A two-electron ZnSe quantum dot in a magnetic field

Two electrons move in a continuous plane with ħω₀ = 1 meV of parabolic confinement and a perpendicular field of 0.7 T. ZnSe is modelled by one band with m* = 0.16, dielectric constant 9 and |g*| = 1.1, taking 1 hartree = 27211.4 meV and μ_B = 0.057884 meV/T as exact. Is the ground state a singlet or a triplet?

Bounds on ε, on energies and on the fields at which levels change order are rounded outwards (lower ones down, upper ones up). Percentages come from the printed bounds.

In meV, ½ħω_c = 0.057884 × 0.7/0.16 = 0.2532425, ħω = √(1² + 0.2532425²) = 1.031568, and the effective hartree is 27211.4 × 0.16/9² = 53.75091. So the relative motion is p² + r²/4 + λ/r with λ = √(53.75091/1.031568) = 7.218450. If λ/r raises its lowest level of angular momentum m by ε, the energy is 1.031568(2 + m + ε) − 0.2532425m, less 1.1 × 0.057884 × 0.7 = 0.0445707 for the triplets of odd m. Only m ≥ 0 can win.

In the free state, Bazley gives ε ≥ min(λ/⟨r⟩, 2), and first order ε ≤ λ⟨r⟩/(2m + 1). The tangent 1/r ≥ 3/2a − r²/2a³ leaves an oscillator.
m | ⟨r⟩ | Bazley | a | tangent | first order
0 | √(π/2) | 2.000 | 2.5 | 4.3311 + 1(√0.0760 − 1), so 3.606 | 9.047
1 | (3/2)√(π/2) | 2.000 | 2.7 | 4.0103 + 2(√0.2665 − 1), so 3.042 | 4.524
2 | (15/8)√(π/2) | 2.000 | 3 | 3.6092 + 3(√0.4653 − 1), so 2.655 | 3.393

Now let f be that state times n powers of r. Rayleigh–Ritz gives upper bounds, and the inner projection λ/r ≥ λ|g⟩⟨g|r|g⟩⁻¹⟨g|, on the functions g = (free Hamiltonian − energy)f, gives lower ones.
m | at λ = 0 | simple bounds | n = 8
0 | 2.063 | [5.782, 11.396] | [6.50064, 6.50065]
1 | 2.797 | [5.934, 7.464] | [6.38992, 6.38993]
2 | 3.620 | [6.358, 7.120] | [6.66137, 6.66138]
The tangent at a = 3.2 puts m = 3 above 6.803 even with the Zeeman term, and rises by about 0.52 for each further m. So the ground state is the m = 1 triplet, with the m = 0 singlet 0.11071 to 0.11073 meV higher. Of the listed m, the simple bounds would leave m = 0, 1 and 2 open.

The first five m have these energies at other fields, where a higher m may lie lower.
B (T) | ħω | λ | m = 0 | m = 1 | m = 2 | m = 3 | m = 4
0 | √(1 + 0²) = 1.000 | 7.332 | [6.348, 6.349] | [6.527, 6.528] | [6.989, 6.990] | [7.621, 7.622] | [8.356, 8.357]
0.175 | √(1 + 0.06331²) = 1.002 | 7.324 | [6.357, 6.358] | [6.463, 6.464] | [6.874, 6.875] | [7.433, 7.434] | [8.117, 8.118]
0.35 | √(1 + 0.1266²) = 1.008 | 7.302 | [6.386, 6.387] | [6.419, 6.420] | [6.781, 6.782] | [7.270, 7.271] | [7.907, 7.908]
1.05 | √(1 + 0.37986²) = 1.0697 | 7.089 | [6.683, 6.684] | [6.433, 6.434] | [6.622, 6.623] | [6.861, 6.862] | [7.340, 7.341]
1.4 | √(1 + 0.5065²) = 1.121 | 6.925 | [6.927, 6.928] | [6.540, 6.541] | [6.656, 6.657] | [6.784, 6.785] | [7.202, 7.203]
2.1 | √(1 + 0.7597²) = 1.256 | 6.542 | [7.558, 7.559] | [6.908, 6.909] | [6.896, 6.897] | [6.830, 6.831] | [7.153, 7.154]

These selected pairs of levels provably change order:
m | n | between (T) | width/upper end | time
0 and 1 | 2 | not resolved | – | –
0 and 1 | 3 | 0.29 and 1.09 | 73% | 0.37 s
0 and 1 | 4 | 0.4255 and 0.4322 | 1.6% | 0.26 s
0 and 1 | 6 | 0.42853 and 0.42854 | 0.0023% | 0.19 s
1 and 3 | 8 | 1.91785 and 1.91786 | 0.00052% | 0.23 s
1 and 2 | 8 | 2.02863 and 2.02864 | 0.00049% | 0.27 s